Chiral Rabi model with a Kerr term: which of two sectors lies lower

A doublet (σz = ±1, σ₊ = σ₋† = |↑⟩⟨↓|) couples to untruncated oscillators a and b. In units of a's quantum,
H = a†a + b†b + 0.1σz + 0.25a†²a² + 0.2(aσ₊ + a†σ₋) + 0.2(b†σ₊ + bσ₋).
E₁ is the lowest energy among the states that H connects to |0,0,↓⟩ (no quanta in a, none in b), and E₂ the same for |0,0,↑⟩. Enclose E₂ − E₁.

Bounds are rounded outwards (lower ones down, upper ones up), and pivots are rounded down. Gaps come from the printed numbers.

First sector. aσ₊ annihilates |0,0,↓⟩, and b†σ₊ and a†σ₋ alternately generate |0,0,↓⟩, |0,1,↑⟩, |1,1,↓⟩, |1,2,↑⟩, |2,2,↓⟩, …. In this chain d(n) = ⟨n|H|n⟩ and β(n) = ⟨n−1|H|n⟩², counting sites from 0.
|j,j,↓⟩: d(2j) = j + j − 0.1 + 0.25j(j−1) = 0.25j² + 1.75j − 0.1, β(2j) = 0.04j.
|j,j+1,↑⟩: d(2j+1) = j + (j+1) + 0.1 + 0.25j(j−1) = 0.25j² + 1.75j + 1.1, β(2j+1) = 0.04(j+1).
Thus d = −0.1, 1.1, 1.9, 3.1, 4.4, 5.6, 7.4, 8.6, … and β = 0, 0.04, 0.04, 0.08, 0.08, 0.12, 0.12, 0.16, ….

Second sector. bσ₋ annihilates |0,0,↑⟩, and a†σ₋ and b†σ₊ alternately generate |0,0,↑⟩, |1,0,↓⟩, |1,1,↑⟩, |2,1,↓⟩, |2,2,↑⟩, ….
|j,j,↑⟩: d(2j) = j + j + 0.1 + 0.25j(j−1) = 0.25j² + 1.75j + 0.1, β(2j) = 0.04j.
|j+1,j,↓⟩: d(2j+1) = (j+1) + j − 0.1 + 0.25j(j+1) = 0.25j² + 2.25j + 0.9, β(2j+1) = 0.04(j+1).
Thus d = 0.1, 0.9, 2.1, 3.4, 4.6, 6.4, 7.6, 9.9, … and β = 0, 0.04, 0.04, 0.08, 0.08, 0.12, 0.12, 0.16, ….

In the first sector, ψ = (20, −3) has Σψ² = 409 and Σdψ² = −40 + 9.9 = −30.1, and the links subtract 2(60√0.04) ≥ 24, so ⟨H⟩ ≤ (−30.1 − 24)/409 ≤ −0.132. For any weight q > 0, a link can lower the energy by at most qψ(n)² + (β/q)ψ(n−1)², by a completed square. So H ≥ diag R, with R(n) = d(n) − q(n) − β(n+1)/q(n+1) and q(0) = 0. In the second sector, q(2j) = 1.6j and q(2j+1) = 1.6(j+1) give
R(2j) = 0.25j² + 1.75j + 0.1 − 1.6j − 0.025 = 0.25j² + 0.15j + 0.075,
R(2j+1) = 0.25j² + 2.25j + 0.9 − 1.6(j+1) − 0.025 = 0.25j² + 0.65j − 0.725.
Beyond site 3, R(n) ≥ R(4) = 1.375 ≥ x = 0.05, so there the pivots of H − x, eliminated inwards by p(n) = d(n) − x − β(n+1)/p(n+1), are at least q(n). From q(4) = 3.2, rounding down:
p(3): 3.35 − 0.08/3.2 → 3.325
p(2): 2.05 − 0.08/3.325 → 2.025
p(1): 0.85 − 0.04/2.025 → 0.83
p(0): 0.05 − 0.04/0.83 → 0.001
All are positive, so E₂ ≥ 0.05 > −0.132 ≥ E₁.

Conversely, for E₂, ψ = (20, −5) has Σψ² = 425 and Σdψ² = 40 + 22.5 = 62.5, and the links subtract 2(100√0.04) ≥ 40, so ⟨H⟩ ≤ (62.5 − 40)/425 ≤ 0.053. For E₁, q(2j) = 1.25j and q(2j+1) = 1.25(j+1) give
R(2j) = 0.25j² + 1.75j − 0.1 − 1.25j − 0.032 = 0.25j² + 0.5j − 0.132,
R(2j+1) = 0.25j² + 1.75j + 1.1 − 1.25(j+1) − 0.032 = 0.25j² + 0.5j − 0.182.
Beyond site 3, R(n) ≥ R(5) = 1.818 ≥ x = −0.134, and from q(4) = 2.5:
p(3): 3.234 − 0.08/2.5 → 3.202
p(2): 2.034 − 0.08/3.202 → 2.009
p(1): 1.234 − 0.04/2.009 → 1.214
p(0): 0.034 − 0.04/1.214 → 0.001
Hence 0.182 ≤ E₂ − E₁ ≤ 0.053 + 0.134 = 0.187.

With more digits, and the two gaps' sum relative to the splitting of about 0.185:
last site kept | E₁ | E₂ | both gaps/splitting | decided | time
1 | [−0.13330, −0.13245] | [0.0514, 0.0528] | 0.012 | yes | 6 ms
2 | [−0.1329765, −0.1329681] | [0.051720, 0.051734] | 1.2e-4 | yes | 6 ms
3 | [−0.132974621, −0.132974556] | [0.051721032, 0.051721130] | 8.8e-7 | yes | 6 ms
So 0.18469558 ≤ E₂ − E₁ ≤ 0.18469576 from the last row, against 0.2 without the coupling. The last row's upper states have ⟨a†a⟩ ≈ 2.64e-4, ⟨b†b⟩ ≈ 0.0267 and ⟨σz⟩ ≈ −0.947, against ⟨a†a⟩ ≈ 0.0556, ⟨b†b⟩ ≈ 5.41e-4 and ⟨σz⟩ ≈ 0.890 (uncertified).

With the couplings scaled by λ:
λ | E₂ − E₁
0.25 | [0.198, 0.199]
0.5 | [0.195, 0.196]
0.75 | [0.191, 0.192]
1 | [0.184, 0.185]
1.25 | [0.177, 0.178]
1.5 | [0.168, 0.169]
2 | [0.150, 0.151]